Effective mass along ∇z from the ground state's density, in an orthorhombic lattice with space group Pnma

In the infinite continuum, H = −∇² + (∇²√ρ)/√ρ has ground state √ρ, where

ρ = 1 − 0.35 C₁ + 0.25 C₂ + 0.25 C₃
C₁ = cos x cos z
C₂ = sin y sin z
C₃ = sin 2x sin z

The coordinates are the phases of the reciprocal basis vectors, in which ∇² = ∂x² + 1.5∂y² + 0.5∂z². For small k along ∇z the lowest band is φ|k|². Bound φ = m/m*, which is also a mean-field condensate's superfluid fraction at this density.

Bounds are rounded outwards (lower ones down, upper ones up). Percentages come from the printed numbers.

For periodic u, the state √ρ exp(iκ(z + u)) has energy κ²J, where J = ⟨ρ|∇(z + u)|²⟩ is a mean over the cell. The best u is exact to order κ², so φ = min J/0.5. Subdividing the cell proves 0.43 ≤ ρ ≤ 1.57, so φ ≥ 0.43. By Cauchy–Schwarz, any conserved current also gives a lower bound. A uniform one gives φ ≥ 1/⟨1/ρ⟩ ≥ 0.93, and straight streamlines (Leggett) the mean of each line's harmonic mean, φ ≥ 0.93. At fixed z, ρ averages to 1, so no u(z) improves on φ ≤ 1.

Any u has a residual r = ∇·ρ∇(z + u), and correcting it would lower J by exactly ⟨r (−∇·ρ∇)⁻¹ r⟩. Replacing ρ there by its extremes puts the minimum between J − R/0.43 and J − R/1.57, where R = ⟨r (−∇²)⁻¹ r⟩. These 14 waves are needed, with −∇²f = tf:

wave | t | mean square
f₁ = cos x sin z | 1.5 | 1/4
f₂ = sin y cos z | 2 | 1/4
f₃ = sin 2x cos z | 4.5 | 1/4
f₄ = sin x | 1 | 1/2
f₅ = sin 2z | 2 | 1/2
f₆ = cos x sin y | 2.5 | 1/4
f₇ = sin x cos 2z | 3 | 1/4
f₈ = cos x sin y cos 2z | 4.5 | 1/8
f₉ = cos 2x sin 2z | 6 | 1/4
f₁₀ = sin 2x sin y sin 2z | 7.5 | 1/8
f₁₁ = cos 2y sin 2z | 8 | 1/4
f₁₂ = sin 3x | 9 | 1/2
f₁₃ = sin 3x cos 2z | 11 | 1/4
f₁₄ = cos 4x sin 2z | 18 | 1/4

∇z·∇C₁ = −0.5 f₁, ∇z·∇C₂ = 0.5 f₂ and ∇z·∇C₃ = 0.5 f₃. So u = 0 has r = 0.175 f₁ + 0.125 f₂ + 0.125 f₃ and R = 0.175²×(1/4)/1.5 + 0.125²×(1/4)/2 + 0.125²×(1/4)/4.5 ≈ 0.007925, giving 0.963 ≤ φ ≤ 0.990. Next vary u in f₁, f₂ and f₃.

−∇·(C₁∇f₁) = (1/4) f₅ + (3/4) f₉
−∇·(C₂∇f₁) = (1/2) f₆ − f₈
−∇·(C₃∇f₁) = −(1/4) f₄ + (3/4) f₁₂ − f₁₃
−∇·(C₁∇f₂) = (3/4) f₆ + (5/4) f₈
−∇·(C₂∇f₂) = (1/4) f₅ − f₁₁
−∇·(C₃∇f₂) = (5/4) f₁₀
−∇·(C₁∇f₃) = (1/2) f₄ + (3/4) f₇ + (3/2) f₁₂ + (7/4) f₁₃
−∇·(C₂∇f₃) = (5/2) f₁₀
−∇·(C₃∇f₃) = (1/4) f₅ − (9/4) f₁₄

With coefficients c₁, c₂ and c₃, J = 0.5 − 0.0875 c₁ − 0.0625 c₂ − 0.0625 c₃ + 0.375 c₁² + 0.5 c₂² + 1.125 c₃². Near its minimum, u = 0.12 f₁ + 0.06 f₂ + 0.03 f₃ has J ≈ 0.49209 and
r = −0.005 f₁ + 0.005 f₂ − 0.01 f₃ + 0.01275 f₄ + 0.004875 f₅ + 0.00075 f₆ + 0.007875 f₇ + 0.05625 f₈ + 0.0315 f₉ − 0.0375 f₁₀ + 0.015 f₁₁ − 0.00675 f₁₂ + 0.048375 f₁₃ + 0.016875 f₁₄.
Then R ≈ 0.000325 (its largest parts being 27% from f₈, 25% from f₄ and 16% from f₁₃), so 0.9826 ≤ φ ≤ 0.9838. The best u has the symmetry of ∇z·∇ρ, and all such waves up to a cutoff give:

symmetrized waves in u | J/0.5 ≤ | φ ≥ | φ ≤ | width/(1 − φ) | time
9 with t ≤ 4.5 | 0.98380 | 0.98316 | 0.98363 | 2.8% | 5 ms
20 with t ≤ 8.5 | 0.98365 | 0.98334 | 0.98357 | 1.4% | 0.9 ms
47 with t ≤ 15 | 0.983516 | 0.983484 | 0.983508 | 0.15% | 3 ms
105 with t ≤ 27 | 0.9835019 | 0.9834989 | 0.9835011 | 0.013% | 2 ms
239 with t ≤ 49.5 | 0.98350041 | 0.98350032 | 0.98350039 | 0.00042% | 9 ms

So 1.01677641 ≤ m*/m ≤ 1.01677649. Second order in ρ − 1 gives 1 − 0.007925/0.5, which is provably too high, by about 3.9% of 1 − φ. Along ∇x, φ lies in [0.9642, 0.9643], so that direction is heavier. Along ∇y, φ lies in [0.9879, 0.9880], so that direction is lighter.

Changing the modulation gives:

ρ | second order | certified φ
1 − 0.175 C₁ + 0.125 C₂ + 0.125 C₃ | 0.9960 | [0.9959, 0.9960]
1 + 0.25 C₂ + 0.25 C₃ | 0.9944 | [0.9942, 0.9943]
1 − 0.35 C₁ + 0.25 C₃ | 0.9881 | [0.9876, 0.9877]
1 − 0.35 C₁ + 0.25 C₂ | 0.9859 | [0.9855, 0.9856]